Temple's bound with a proved gap for a C₈H₆ dianion with one square and one pentagon in the Hubbard model

The neutral parent is C₈H₆, with the SMILES C=C1C=C2C=CC=C12. Its eight carbons, numbered in that order, have one π orbital each, and the nine bonds are 1–2–…–8, 2–8 and 4–8. The Hamiltonian is H = −t Σ hᵢⱼ + U Σ nᵢ↑nᵢ↓, where hᵢⱼ = Σσ (c†ᵢσ cⱼσ + h.c.) hops along a bond. Here t = 1 and U = 0.5, so energies are in units of t.

With 10 π electrons and total spin 0, this finite lattice model has 1,176 multiplets, with energies E₀ ≤ E₁ ≤ …. We bound E₀ from both sides, using only products of the Hamiltonian with vectors.

Bounds are rounded outwards: lower ones (including Temple's ρ) down, and upper ones (the mean energies) up. Differences and percentages come from the printed numbers.

Temple's inequality says that a state with mean energy m and variance σ² gives E₀ ≥ m − σ²/(ρ − m), provided that m < ρ ≤ E₁. It follows from ⟨(H − E₀)(H − ρ)⟩ ≥ 0. A Ritz value for E₁ is an upper bound, so it can't serve as ρ. But the repulsion is positive, so no level Eⱼ falls as U grows, and at U = 0 all are known. The Hückel levels are −2.4384, −1.4211, −0.8636, −0.4208, 0.2200, 0.9335, 1.6559 and 2.3345. Listing their occupations from the lowest up, the free singlets begin:

level | occupations | energy
E₀ | 22222 | −9.8478
E₁ | 222211 | −9.1343
E₂ | 222121 | −8.4935
E₃ | 222202 | −8.4208
E₄ | 2222101 | −8.4119
E₅ | 221221 | −8.0507
E₆ | 222112 | −7.7800

The free E₁ gives ρ = −9.135, but at U = 0.5 the best trial state has m = −8.290791, which is above it. So start from E₆ ≥ −7.780 and raise U in steps, with the start and the steps planned from the numerical low spectrum up to the final U. Eⱼ ≥ x means that at most j levels lie below x, so finding i of them in a window under x leaves at most j − i below the window, there and at all larger U. Residuals verify each value to 10⁻⁴ (<0.01 s in all, without the planning).

U | known | eigenvalues found below that | conclusion
0.05 | E₆ ≥ −7.780 | −7.8877 | E₅ ≥ −7.888
0.15 | E₅ ≥ −7.888 | −7.9311, −7.9436, −8.0037 | E₂ ≥ −8.004
0.35 | E₂ ≥ −8.004 | −8.0511 | E₁ ≥ −8.052

So ρ = −8.052 is valid at U = 0.5, whereas such a chain from E₂ or E₅ is estimated to end near −8.51 or −8.20. The trial states are Lanczos vectors grown from the free ground singlet, which has Σ⟨nᵢ↑nᵢ↓⟩ = 0.425 + 0.250 + 0.636 + 0.335 + 2×0.382 + 0.336 + 0.430 = 3.176, and so m ≈ −9.8478 + 0.5×3.176. The tridiagonal matrix begins with −8.26, −2.74, −2.13, −1.13, 0.86 on its diagonal and 0.39, 1.83, 2.83, 3.70 beside it. Lehmann's bound is Temple's for the vector of the same Krylov space that makes it highest. Widths are shares of the 0.0318 that m gains in all.

Lanczos steps | m ≥ E₀ | σ² | ρ − m | Temple | width | Lehmann | width
0 | −8.259 | 0.150 | 0.207 | −8.99 | 2299% | −8.99 | 2299%
1 | −8.2866 | 0.0162 | 0.2346 | −8.356 | 218% | −8.349 | 196%
2 | −8.2895 | 0.00420 | 0.2375 | −8.308 | 58% | −8.304 | 46%
3 | −8.29029 | 0.00175 | 0.23829 | −8.2977 | 23% | −8.2950 | 15%
4 | −8.29055 | 0.000757 | 0.23855 | −8.2938 | 10% | −8.2925 | 6.1%
6 | −8.29073 | 0.000197 | 0.23873 | −8.29156 | 2.6% | −8.29113 | 1.3%
8 | −8.290777 | 0.000052 | 0.238777 | −8.29100 | 0.70% | −8.29088 | 0.32%
10 | −8.290791 | 0.000018 | 0.238791 | −8.290867 | 0.24% | −8.290822 | 0.097%

Taking E₀ ≈ −8.290791, after one step the upper bound is off by 0.0042 and Temple's by 0.065. The inequality allows the admixed states to sit at ρ, 0.239 above E₀, while their typical excitation energy σ²/(m − E₀) is 0.0162/0.0042 ≈ 3.9. The numerical E₁ ≈ −7.597 in place of ρ would narrow Temple's last bracket by a factor of 2.91. Temple's last bound is −8.290867, and Lehmann's best gives −8.290822 ≤ E₀ ≤ −8.290791. This singlet is nondegenerate, with the next at least 0.238791 higher.